Bounds on ground-state correlations in the pair-hopping model on the Lieb lattice at n = 2/9

Spin-½ electrons move on an infinite two-dimensional lattice with sites A, B and C in each cell. Each cell's bonds, with the far end's cell offset in brackets, are A–B, A–C, B–A(1,0), C–A(0,1). Coordination numbers are 4 for A, and 2 for B and C.

  H = Σ_bonds [−t T_ij − W P_ij] + Σ_sites U d_i,

with T_ij = Σ_σ (c†_iσ c_jσ + h.c.), n_i = n_i↑ + n_i↓, d_i = n_i↑ n_i↓ and P_ij = c†_i↑ c†_i↓ c_j↓ c_j↑ + h.c. Here t = 1, W = 0.5 and U = 4. There are n = 2/9 electrons per site, or 2/3 per cell, and e is the ground-state energy per site. What can be proved about ⟨d(B00)⟩ and ⟨T(A00,B00)⟩ and about other local means, in any ground state averaged over the translations and point symmetries of H? Sites are named by position, so B10 is site B of cell (1,0).

Bounds and proved ranges are rounded outwards (lower ends down, upper ends up), and a tiny safety margin can shift even round values. Percentages and ratios come from the printed numbers.

Averaging also over spin rotations changes none of the means bounded here. The state's expectation values (moments) have the given density, and obey four more kinds of constraint. Minimizing and maximizing a mean over all symmetric moments that do so is a semidefinite program, whose dual certifies the range.

Positivity: ⟨O†O⟩ ≥ 0 for every O on one bond, and for all linear combinations of the following. Operators are taken from windows: those of radius 0 to 3, counted in bonds, around the sites A00 B00 hold 2, 6, 12 and 24 sites. The largest supplies c_i; b_i. That of radius 1 supplies S_i; {n_i, n_i²}; c_i c_i; c†_i c_j; c_i c_j; ñ_i c_j; S_i c_j; c†_i c_j c_j; S_i S_j; S_i c_l. Here a pair i, j is a bond; l is two bonds from i; ñ_i = n_i − 1; b_iσ = (2n_i,−σ − 1)c_iσ; S is the spin. Adjoints and all spin components are included. Positivity is also imposed for all O on the sites A00 B00 C00, A00 B00 A10 and B00 A10 B10. These involve 796 moments and give e ≥ −0.5501.

Energy: a ground state lies below every trial state. Uncorrelated sites, filled at random so as to minimize just the on-site terms, have energy 0. A Hartree–Fock state with no appreciable local spins and about equal densities on equivalent sites gives e ≤ −0.5138. Separate strips holding 11/12 of the bonds, in matrix-product states of bond dimension 50, give e ≤ −0.5023. So the moments' energy is held below −0.5138.

Stationarity: ⟨[H, O]⟩ = 0 for every number-conserving O. A search among O of low degree gave 15 independent equations with no new moments, raising the bound to −0.5500. An example follows. We write X_ij = Σ_σ (c†_iσ c_jσ + h.c.) n_i,−σ and R_kij = c†_k↑ c†_k↓ (c_i↓ c_j↑ + c_j↓ c_i↑) + h.c.
O = Σ_σ c†_iσ c_jσ − h.c., with i = B10, j = A10, gives after merging equivalent terms
  −2⟨n(A10)⟩ + 2⟨n(B10)⟩ − 4.5⟨X(A10,B10)⟩ + 4.5⟨X(B10,A10)⟩ + 2⟨T(B10,C10)⟩ − ⟨T(A10,A20)⟩ + ⟨T(B00,B10)⟩ + ⟨R(B10,A10,C10)⟩ − 0.5⟨R(A10,B10,A20)⟩ + 0.5⟨R(B00,A10,B10)⟩ = 0.
Without stationarity, the moments found at the lowest and highest ⟨d(B00)⟩ make it −0.06 and 0.29.

Stability: the state is a ground state of H − μN for some chemical potential μ, so ⟨O†[H − μN, O]⟩ ≥ 0. This is imposed for linear combinations of one-site operators from the window of radius 1. Since μ is unknown, they have to conserve N. For Hermitian O it is the sum rule ⟨[O, [H, O]]⟩ ≥ 0:
  O = n(B00) gives 2⟨T(A00,B00)⟩ + 4⟨P(A00,B00)⟩ ≥ 0;
  O = d(B00) gives ⟨P(A00,B00)⟩ + 2⟨X(B00,A00)⟩ ≥ 0;
  O = Sᶻ(B00) gives 0.5⟨T(A00,B00)⟩ ≥ 0.

The table has the proved ranges as constraints are added, and then as some are weakened again.
constraints | ⟨d(B00)⟩ | ⟨T(A00,B00)⟩ | seconds
single bonds and energy | 0.0000 to 0.0349 | 0.3853 to 0.4715 | <0.1
positivity and energy | 0.0000 to 0.0176 | 0.3853 to 0.4279 | 6
+ stationarity | 0.0000 to 0.0100 | 0.3853 to 0.4230 | 7
+ stability | 0.0000 to 0.0100 | 0.3853 to 0.4230 | 7
no energy ceiling | 0.0000 to 0.1340 | −0.0001 to 0.4230 | 6
no energy ceiling and no stability | 0.0000 to 0.1496 | −0.4185 to 0.4230 | 6
For ⟨d(B00)⟩, stationarity narrows the range by 43%. With no ceiling it is 13 times as wide, and there stability cuts 10% of the range. For ⟨T(A00,B00)⟩, stationarity narrows the range by 12%. With no ceiling it is 11 times as wide, and there stability cuts 50% of the range.

With all constraints, the proved ranges are these, beside uncertified values.
mean | bonds apart | proved range | best trial state
⟨n(B00)⟩ | 0 | 0.152 to 0.188 | 0.176
⟨n(A00)⟩ | 0 | 0.290 to 0.363 | 0.315
⟨d(B00)⟩ | 0 | 0.0000 to 0.0100 | 0.0077
⟨d(A00)⟩ | 0 | 0.000 to 0.027 | 0.025
⟨T(A00,B00)⟩ | 1 | 0.3853 to 0.4230 | 0.4150
⟨T(B00,B10)⟩ | 2 | 0.112 to 0.334 | 0.230
⟨T(B00,C00)⟩ | 2 | 0.138 to 0.292 | 0.258
⟨T(A00,A10)⟩ | 2 | 0.224 to 0.429 | 0.356
⟨S(A00)·S(B00)⟩ | 1 | −0.033 to 0.010 | −0.016
⟨S(A00)·S(A10)⟩ | 2 | −0.119 to 0.044 | −0.012
⟨S(B00)·S(B10)⟩ | 2 | −0.047 to 0.018 | −0.005
⟨n(A00) n(B00)⟩ | 1 | 0.000 to 0.068 | 0.034
⟨n(B00) n(C00)⟩ | 2 | 0.000 to 0.075 | 0.023
⟨n(B00) n(B10)⟩ | 2 | 0.000 to 0.087 | 0.024
⟨n(A00) n(A10)⟩ | 2 | 0.000 to 0.219 | 0.084
⟨P(A00,B00)⟩ | 1 | −0.007 to 0.028 | 0.022

The sign of the spin correlation is left open for ⟨S(A00)·S(B00)⟩, ⟨S(A00)·S(A10)⟩ and ⟨S(B00)·S(B10)⟩. The ranges prove, for instance, ⟨n(A00)⟩ > ⟨n(B00)⟩. The energy itself is known to 7.0% of the 0.5138 gained over the uncorrelated sites: −0.5500 ≤ e ≤ −0.5138.